Density-matrix conditions for a seven-site cluster with nine bonds in the Hubbard model

The seven sites have one orbital each, and the nine bonds are 1–2–…–7, 3–6, 3–7 and 5–7. The Hamiltonian is H = −t Σ hᵢⱼ + U Σ nᵢ↑nᵢ↓, where hᵢⱼ = Σσ (c†ᵢσ cⱼσ + h.c.) hops along a bond. Here t = 1 and U = 6, so energies are in units of t.

We bound E₀, the lowest energy of this finite lattice model with four electrons and any spin, by minimizing ⟨H⟩ under conditions that every two-electron density matrix obeys. The dual solutions are verified in interval arithmetic.

Bounds are rounded outwards (lower ones down, upper ones up). Gaps, gains and their percentages come from the printed numbers, and those marked ≤ are rounded up.

The one-electron levels are −2.943, −1.212, −0.318, 0, 1, 1.130 and 2.343, so four free electrons close a shell below a gap of 0.894. The best determinant found, which breaks spin symmetry with |n↑ − n↓| up to 0.85, gives E₀ ≤ −5.358 and a Lanczos vector of spin 0 over 441 determinants gives E₀ ≤ −6.249, a correlation energy of 0.891.

Averaged over spin rotations and the symmetry (6↔7), the one- and two-electron density matrices have 437 distinct entries, which fix ⟨H⟩ and are tied by ⟨Σnᵢ⟩ = 4 and ⟨c†c(Σnᵢ − 4)⟩ = 0. Condition D asks for ⟨A†A⟩ ≥ 0 for every combination A of products cc, which gives blocks of 28 singlet and 21 triplet pairs. Alone, it lets all 6 electron pairs take the ground state of two electrons with the one-body terms divided by 3. That energy is at least −1.6372 for a singlet and −1.3851 for a triplet, so E₀ ≥ 6×(−1.6372) = −9.8232. This puts 3.56 electrons in one orbital.

Q does the same for c†c†, and G for c†c less a constant, with 49 charge and 49 spin operators. T1 and T2 ask for ⟨A†A + AA†⟩ ≥ 0 with A made of ccc or of c†cc, in which three-electron terms cancel; T2 has 343 spin-½ and 147 spin-3/2 operators. Symmetry splits the blocks further.

conditions | largest block | seconds | E₀ ≥ | gap/correlation energy
DQ | 22 | 0.2 | −7.073 | 92%
DG | 37 | 0.3 | −6.484 | 26%
DQG | 37 | 0.3 | −6.443 | 22%
DQG + T1 | 76 | 0.6 | −6.386 | 15%
DQG + T2 terms within a bond | 45 | 0.4 | −6.432 | 21%
DQG + T2 terms on any two sites | 99 | 0.6 | −6.411 | 18%
DQG + T1 + T2 | 234 | 5.2 | −6.281 | 3.6%

The optima found violate the missing conditions by these lowest eigenvalues, for A with a unit vector of coefficients over distinct products of spin orbitals.

optimum | Q (singlet, triplet) | G (charge, spin) | T1 (spin ½, 3/2) | T2 (spin ½, 3/2)
D | −0.88, −0.88 | −0.60, −3.6 | −0.94, −0.94 | −3.6, −3.6
DQ | imposed | −0.094, −0.20 | −0.060, −0.043 | −0.21, −0.23
DG | −0.046, ≥ 0 | imposed | −0.064, −0.0050 | −0.096, −0.022
DQG | imposed | imposed | −0.033, ≥ 0 | −0.052, −0.021
DQG + T1 | imposed | imposed | imposed | −0.026, −0.016

A most violated T2 operator at the DQG optimum has 1%, 64% and 35% of its weight on one, two and three sites. Of the 0.162 that T1 and T2 gain together, T1 alone brings 35% and T2 within bonds 7%. Taking one block out of DQG lowers its unrounded bound by 1.913 for D's singlets, 0.310 for G's spin block, 0.041 for Q's singlets, 0.039 for G's charge block and 0.020 for D's triplets, and by under 0.001 for Q's triplets. Some of the uncertified optimal moments compare with the symmetry-averaged trial state's as follows.

moment | DQ | DQG | all five | trial state
⟨n₁⟩ | 0.632 | 0.680 | 0.712 | 0.782
⟨n₂⟩ | 0.715 | 0.692 | 0.719 | 0.760
⟨n₃⟩ | 0.614 | 0.596 | 0.597 | 0.601
⟨n₄⟩ | 0.361 | 0.448 | 0.379 | 0.293
⟨n₅⟩ | 0.561 | 0.542 | 0.552 | 0.562
⟨n₁↑n₁↓⟩ | 0.008 | 0.009 | 0.015 | 0.019
⟨n₂↑n₂↓⟩ | 0.019 | 0.022 | 0.033 | 0.041
⟨n₃↑n₃↓⟩ | 0.010 | 0.020 | 0.028 | 0.031
⟨n₄↑n₄↓⟩ | 0.0002 | 0.003 | 0.004 | 0.004
⟨n₅↑n₅↓⟩ | 0.005 | 0.016 | 0.021 | 0.024
⟨h₁₂⟩ | 1.160 | 1.034 | 1.056 | 1.093
⟨h₂₃⟩ | 0.882 | 0.789 | 0.854 | 0.899
⟨h₃₄⟩ | 0.771 | 0.691 | 0.714 | 0.701
⟨h₃₆⟩ | 0.583 | 0.638 | 0.595 | 0.583
⟨h₄₅⟩ | 0.515 | 0.614 | 0.558 | 0.564
⟨S₁·S₂⟩ | −0.323 | −0.224 | −0.293 | −0.364
⟨S₂·S₃⟩ | −0.172 | −0.104 | −0.114 | −0.118
⟨S₃·S₄⟩ | −0.099 | −0.077 | −0.070 | −0.062
⟨S₃·S₆⟩ | −0.067 | −0.067 | −0.048 | −0.044
natural occupation 1 | 1.914 | 1.878 | 1.877 | 1.879
natural occupation 2 | 1.684 | 1.469 | 1.593 | 1.700
natural occupation 3 | 0.139 | 0.284 | 0.195 | 0.234
natural occupation 4 | 0.086 | 0.188 | 0.169 | 0.077

As the electron number N varies, the first three rungs give these lower bounds.

N | best determinant | trial spin | E₀ ≤ | DQ | DG | DQG | last gap/correlation energy
2 | −4.76073 | 0 | −5.23318 | −5.23319 | −5.23319 | −5.23319 | ≤0.01%
3 | −5.692 | 1/2 | −6.252 | −6.539 | −6.295 | −6.280 | 5.0%
4 | −5.358 | 0 | −6.249 | −7.073 | −6.484 | −6.443 | 22%
5 | −4.945 | 1/2 | −6.031 | −7.258 | −6.402 | −6.351 | 29%
6 | −4.045 | 0 | −4.941 | −6.650 | −5.637 | −5.542 | 67%